Two electrons in an elliptic quantum dot

Two electrons in a trap with frequencies 1 and 1.2 have the relative Hamiltonian H = p² + ¼[x² + 1.44y²] + λ/r on ℝ², in oscillator units, with λ = 9. E₁ ≤ E₂ ≤ … are its triplet levels that are odd in x and even in y.

Bounds, including ρ, are rounded outwards (lower ones down, upper ones up). Gaps come from the printed numbers.

At λ = 0, the levels (i + ½) + 1.2(j + ½), with i odd and j even, begin with 2.1 at (1, 0), 4.1 at (3, 0), 4.5 at (1, 2), 6.1 at (5, 0), 6.5 at (3, 2), 6.9 at (1, 4), 8.1 at (7, 0), 8.5 at (5, 2) and 8.9 at (3, 4). The tangent 9/r ≥ 13.5/2.82 − 4.5r²/2.82³ takes 0.80265 off each squared trap frequency, leaving modes 0.4442 and 0.7983. So E₁ ≥ 5.852 from 4.7872 + 1.5 × 0.4442 + 0.5 × 0.7983 and E₂ ≥ 6.741 from 4.7872 + 3.5 × 0.4442 + 0.5 × 0.7983.

Trial functions are rᵏ cos lθ exp(−0.275r²), with θ the angle from the x axis and |l| ≤ k ≤ D. H sends rᵏ to (l² − k²)rᵏ⁻² + λrᵏ⁻¹ + (1.1k + 1.1)rᵏ + (0.0575 − 0.11 cos²θ)rᵏ⁺², and between l = 1, 3 and 5, cos²θ has diagonal 3/4, 1/2, 1/2 and couplings 1/4 and 1/4.

Levels rise with λ, and if Eₙ₊₁ ≥ ρ, a state with mean η < ρ and variance σ² proves Eₙ ≥ η − σ²/(ρ − η). So start from E₉ ≥ 8.9, and raise λ while the Ritz value of E₈ (D = 28) stays under that.
λ | Ritz values just below η | η − σ²/(ρ − η) | from here on
1 | 6.54, 6.88, 7.29, 8.50 | 8.8363 − (2.6×10⁻²²)/(8.9 − 8.8363) | E₈ ≥ 8.836
1.75 | 5.29, 6.84, 7.16, 7.58 | 8.7803 − (7.2×10⁻²³)/(8.836 − 8.7803) | E₇ ≥ 8.78
4.75 | 6.16, 6.61, 7.92, 8.28 | 8.7348 − (1.9×10⁻²⁵)/(8.78 − 8.7348) | E₆ ≥ 8.734
5.75 | 5.05, 6.54, 7.02, 8.24 | 8.6373 − (1.1×10⁻²⁴)/(8.734 − 8.6373) | E₅ ≥ 8.637
6.75 | 5.47, 6.90, 7.42 | 8.5579 − (1.7×10⁻²⁴)/(8.637 − 8.5579) | E₄ ≥ 8.557

At λ = 9, take ρ = 8.557. On the lowest three Ritz vectors, each negative eigenvalue μ of H − ρ against (H − ρ)² gives one of Lehmann's lower bounds ρ + 1/μ, from E₃ down. E₁'s gap is relative to its Coulomb shift 4.25.
D | functions | E₃ | E₂ | E₁ | σ² for E₁ | gap | time
4 | 6 | [7.58, 8.44] | [6.35, 7.79] | [−5.15, 6.37] | 0.042 | 271% | 9 ms
6 | 12 | [8.13, 8.28] | [7.672, 7.691] | [6.35453, 6.35474] | 0.00042 | 0.0049% | 10 ms
8 | 20 | [8.2725, 8.2742] | [7.68797, 7.68822] | [6.3546907, 6.3546920] | 2.6×10⁻⁶ | 3.1×10⁻⁵% | 10 ms
12 | 42 | [8.274107443, 8.274107492] | [7.688186737, 7.688186757] | [6.354691716, 6.354691717] | 7.8×10⁻¹¹ | 2.4×10⁻⁸% | 20 ms
For E₁ alone, ρ = 6.741 would have served too. E₁'s trial state has weights 0.9656, 0.0340, 0.0004 in l = 1, 3, 5, and under 0.0001 in each other l.